The magnetization curve of the spin-(3/2, 1, ½) XX period-three chain

Each cell n ∈ ℤ has spins aₙ, bₙ and cₙ of lengths 3/2, 1 and ½ (ħ = 1), and

H = H₀ − h Sᶻ_total, with H₀ = Σₙ [aˣₙbˣₙ + aʸₙbʸₙ + 0.25 (bˣₙcˣₙ + bʸₙcʸₙ) + 2 (cˣₙaˣₙ₊₁ + cʸₙaʸₙ₊₁)].

Bound M, the ground state's Sᶻ per cell, for h ≥ 0.

Bounds on energies, M and h are rounded outwards (lower ones down, upper ones up). Widths come from the printed bounds.

Let e(h) be the ground-state energy per cell. At h = 2, the translates of

K = aˣ₂bˣ₂ + aʸ₂bʸ₂ + 0.25 (bˣ₂cˣ₂ + bʸ₂cʸ₂) + 1.2 (cˣ₁aˣ₂ + cʸ₁aʸ₂) + 0.8 (cˣ₂aˣ₃ + cʸ₂aʸ₃) − 1.45 aᶻ₂ − 0.55 aᶻ₃ − 2 bᶻ₂ − 1.1 cᶻ₁ − 0.9 cᶻ₂

add up to H. The lowest sectors of K begin at −5.704 for total Sᶻ = 2 (24 states), −6.135 for 3 (13), −6.146 for 4 (5) and −6 for 5 (1). So e(2) ≥ −6.146.

Below, L ≤ e comes in the same way from clusters of up to seven spins, with the best added operator that cancels between translates. These are separate certificates, which are not printed, and L(2) = −6.13128 improves on the bound from K. A matrix-product state with ⟨H₀⟩ ≤ ε and magnetization m (both rounded safely) gives e ≤ U = ε − hm, rounded up. Reversing all spins shows that M ≥ 0 for h > 0. A ground state at h is a trial state at h′, so (h′ − h)M ≤ U(h) − L(h′), and the best h′ on each side gives the last column. A cluster certificate proves M = 3 for h > 2.208.

h | ε | m | U | L | proved M
0 | −3.7554 | 0 | −3.7554 | −3.76 | within ±0.024
0.2 | −3.7554 | 0 | −3.7554 | −3.7602 | 0 to 0.24
0.4 | −3.6137 | 0.4323 | −3.7866 | −3.803 | 0.13 to 0.74
0.6 | −3.3292 | 1 | −3.9292 | −3.9343 | 0.63 to 1.02
0.8 | −3.3292 | 1 | −4.1292 | −4.1336 | 0.974 to 1.022
1 | −3.3292 | 1 | −4.3292 | −4.3335 | 0.98 to 1.26
1.2 | −2.7724 | 1.4958 | −4.5673 | −4.581 | 1.16 to 1.83
1.4 | −2.1304 | 2 | −4.9304 | −4.9323 | 1.74 to 2.01
1.6 | −2.1304 | 2 | −5.3304 | −5.3318 | 1.990 to 2.003
1.8 | −2.1304 | 2 | −5.7304 | −5.7315 | 1.9952 to 2.0044
2 | −2.13045 | 2 | −6.13045 | −6.13128 | 1.99 to 2.37
2.2 | −0.3039 | 2.8621 | −6.6005 | −6.6031 | 2.34 to 2.998
2.4 | 0 | 3 | −7.2 | −7.2 | 3

The trial energy −3.7554 exceeds L(0.2) by at most 0.0048, so M ≤ 0.0048/(0.2 − h) below 0.2. For 0 < h ≤ 0.15, this keeps M within 0 to 0.096. The trial state at h = 0 has, averaged over n, ⟨aˣₙbˣₙ + aʸₙbʸₙ⟩ = −1.854, ⟨bˣₙcˣₙ + bʸₙcʸₙ⟩ = −0.134 and ⟨cˣₙaˣₙ₊₁ + cʸₙaʸₙ₊₁⟩ = −0.934.

The trial energy −3.3292 − h exceeds L(0.6) by at most 0.0051 and L(1) by at most 0.0043, so 1 − 0.0051/(h − 0.6) ≤ M ≤ 1 + 0.0043/(1 − h) in between. For 0.7 ≤ h ≤ 0.9, this keeps M within 0.949 to 1.043, where 1 is 1/3 of saturation. The trial state at h = 0.6 has, averaged over n, ⟨aᶻₙ⟩ = 0.485, ⟨bᶻₙ⟩ = 0.443, ⟨cᶻₙ⟩ = 0.072, ⟨aˣₙbˣₙ + aʸₙbʸₙ⟩ = −1.521, ⟨bˣₙcˣₙ + bʸₙcʸₙ⟩ = −0.130 and ⟨cˣₙaˣₙ₊₁ + cʸₙaʸₙ₊₁⟩ = −0.888.

The trial energy −2.13045 − 2h exceeds L(1.4) by at most 0.00185 and L(2) by at most 0.00083, so 2 − 0.00185/(h − 1.4) ≤ M ≤ 2 + 0.00083/(2 − h) in between. For 1.55 ≤ h ≤ 1.85, this keeps M within 1.987 to 2.006, where 2 is 2/3 of saturation. The trial state at h = 2 has, averaged over n, ⟨aᶻₙ⟩ = 1.004, ⟨bᶻₙ⟩ = 0.830, ⟨cᶻₙ⟩ = 0.167, ⟨aˣₙbˣₙ + aʸₙbʸₙ⟩ = −0.706, ⟨bˣₙcˣₙ + bʸₙcʸₙ⟩ = −0.073 and ⟨cˣₙaˣₙ₊₁ + cʸₙaʸₙ₊₁⟩ = −0.703.

At h = 1.8, the rows 1.4 and 2 give (−4.9323 + 5.7304)/0.4 ≤ M ≤ (−5.7304 + 6.13128)/0.2. That interval depends on the cluster (a run of sites in the order a₁, b₁, c₁, a₂, …) as follows.

best of up to three clusters of each length, by the sum of both L | L(1.4) | L(2) | M(1.8) | width, as a part of saturation | time
c₁…c₂ | −4.954 | −6.157 | 1.94 to 2.14 | 6.7% | 0.1 s
a₁…b₂ | −4.9381 | −6.1387 | 1.980 to 2.042 | 2.1% | 0.4 s
c₁…b₃ | −4.9354 | −6.1354 | 1.987 to 2.025 | 1.3% | 1 s
first table (up to 7 spins) | −4.9323 | −6.13128 | 1.9952 to 2.0044 | 0.31% | 8 s

The rounded table can't prove an exactly flat plateau, but it limits how wide one can be. A state of magnetization M has ⟨H₀⟩ ≥ L + hM for every row of the first table. To be a ground state it must lie at or below every trial energy, which is possible only between the fields listed here for chosen values of M.

M | ⟨H₀⟩ ≥ | lowest h | highest h
0 | −3.76 | 0 | (−3.6137 + 3.76)/0.4323 ≤ 0.34
1 | −3.3335 | (−3.3335 + 3.6137)/(1 − 0.4323) ≥ 0.49 | (−2.7724 + 3.3335)/(1.4958 − 1) ≤ 1.14
2 | −2.13128 | (−2.13128 + 2.7724)/(2 − 1.4958) ≥ 1.27 | (−0.3039 + 2.13128)/(2.8621 − 2) ≤ 2.12